Free energy of a spin-1 Heisenberg cluster of six sites

Quantum spins a, b, c, d, e, f of size 1 have H = ΣJ S·S′ = a·e + b·e + c·e + d·e + e·f + 3 (a·f + b·d + c·d). With ħ and Boltzmann's constant 1, bound F = −T ln Z at T = 4.

Bounds are rounded outwards (lower ones down, upper ones up), and the gaps between them come from the printed numbers.

There are 3⁶ = 729 states. With X = S(S + 1) = 2, the means mₙ of Hⁿ over them are m₁ = 0, m₂ = ΣJ²XX′/3 = (5×2² + 3×9×2²)/3 = 128/3 and, with three triangles, aef, bde and cde, m₃ = (2/3)ΣΠ(JX) − ΣJ³XX′/6 = (2/3)(3×24) − 344/6 = −28/3. Exact integer traces give the next ones as 41312/9, −10940/3, 6185744/9, −10924564/9.

Adding angular momenta, e·(a + b + c + d + f) ≥ −6, 3 a·f ≥ −6 and 3 d·(b + c) ≥ −9, so H ≥ −21. Parallel spins give the ceiling 14.

Z/729 is the mean over the spectrum of φ(x) = exp(−(1/4)x), whose derivatives alternate in sign. A Gauss, Radau or Lobatto rule replaces the spectrum by a few weighted nodes with the same first K moments. It fixes none, one or both of those two ends as nodes, and the others are the roots of an orthogonal polynomial. By Hermite's remainder it overestimates Z if it has a node at −21, and otherwise underestimates it.
K = 2: Radau gives (128/1451) φ(−21) + 0.9118 φ(128/63) ≈ 16.81 + 0.55, so F ≥ −37.784.
   Radau gives (147/179) φ(−64/21) + (32/179) φ(14) ≈ 1.7594 + 0.0054, so F ≤ −28.638.
K = 3: Lobatto gives 0.038217 φ(−21) + 0.8357 φ(−434/377) + 0.12605 φ(14) ≈ 7.283 + 1.114 + 0.004, so F ≥ −34.881.
   Gauss, from the roots of 96x² + 21x − 4096, gives 0.4916 φ(−6.642) + 0.5084 φ(6.424) ≈ 2.587 + 0.102, so F ≤ −30.323.
K = 4: Radau, from the roots of 113397x² − 367521x − 4041164, gives 0.014848 φ(−21) + 0.59641 φ(−4.5652) + 0.38874 φ(7.8062) ≈ 2.830 + 1.867 + 0.055, so F ≥ −32.601.
   Radau, from the roots of 22521x² + 135702x − 562342, gives 0.3082 φ(−8.848) + 0.6225 φ(2.822) + 0.06929 φ(14) ≈ 2.815 + 0.307 + 0.002, so F ≤ −30.923.
K = 5: Lobatto, from the roots of x² + 2.8620x − 28.612, gives 0.0068121 φ(−21) + 0.40553 φ(−6.9681) + 0.5315 φ(4.106) + 0.05618 φ(14) ≈ 1.2982 + 2.3151 + 0.1904 + 0.0017, so F ≥ −31.713.
   Gauss, from the roots of x³ + 0.8109x² − 107.4x − 25.26, gives 0.18626 φ(−10.662) + 0.6028 φ(−0.2349) + 0.2109 φ(10.09) ≈ 2.678 + 0.639 + 0.017, so F ≤ −31.183.
K = 6: Radau, from the roots of x³ − 3.273x² − 94.17x + 120.3, gives 0.0033355 φ(−21) + 0.26932 φ(−8.871) + 0.5664 φ(1.244) + 0.16098 φ(10.90) ≈ 0.6356 + 2.4741 + 0.4150 + 0.0106, so F ≥ −31.418.
   Radau, from the roots of x³ + 8.6893x² − 59.934x − 221.99, gives 0.11169 φ(−12.123) + 0.49695 φ(−2.894) + 0.35018 φ(6.327) + 0.041176 φ(14) ≈ 2.313 + 1.025 + 0.072 + 0.001, so F ≤ −31.274.

Twenty traces took 0.4 s. Gaps are relative to −T ln 729 − F, which is 4.94 at the last row's midpoint, and K = 11 is skipped.
K | F ≥ | F ≤ | gap
6 | −31.418 | −31.274 | 2.9%
7 | −31.332 | −31.299 | 0.67%
8 | −31.3134 | −31.3063 | 0.14%
9 | −31.3091 | −31.3077 | 0.028%
10 | −31.30832 | −31.30807 | 0.0051%
12 | −31.3081435 | −31.3081379 | 0.00011%
13 | −31.30813999 | −31.30813924 | 1.5×10⁻⁵%
For the lower bound at K = 6, the bond-by-bond floor −28 gives −31.577, and the floor −17.01 from a certified diagonalization gives −31.359.

The susceptibility has χT = tr M²e^(−H/T)/Z, with M = ΣSᶻ. The same rules bound that trace, on the spectrum weighted by M², and it is divided by the opposite bound on Z. The mean of M² over all states is ΣX/3 = 4, that of M²H is (2/9)ΣJXX′ = 112/9, and higher powers of H give 5408/27, 12848/9, 214112/9, 5887376/27. With K = 12:
T | F ≥ | F ≤ | χT ≥ | χT ≤
16 | −106.798 | −106.797 | 3.284 | 3.285
8 | −55.356 | −55.355 | 2.700 | 2.701
4 | −31.309 | −31.308 | 1.895 | 1.896
2 | −21.444 | −21.439 | 1.143 | 1.149
1 | −18.50 | −18.06 | 0.39 | 1.17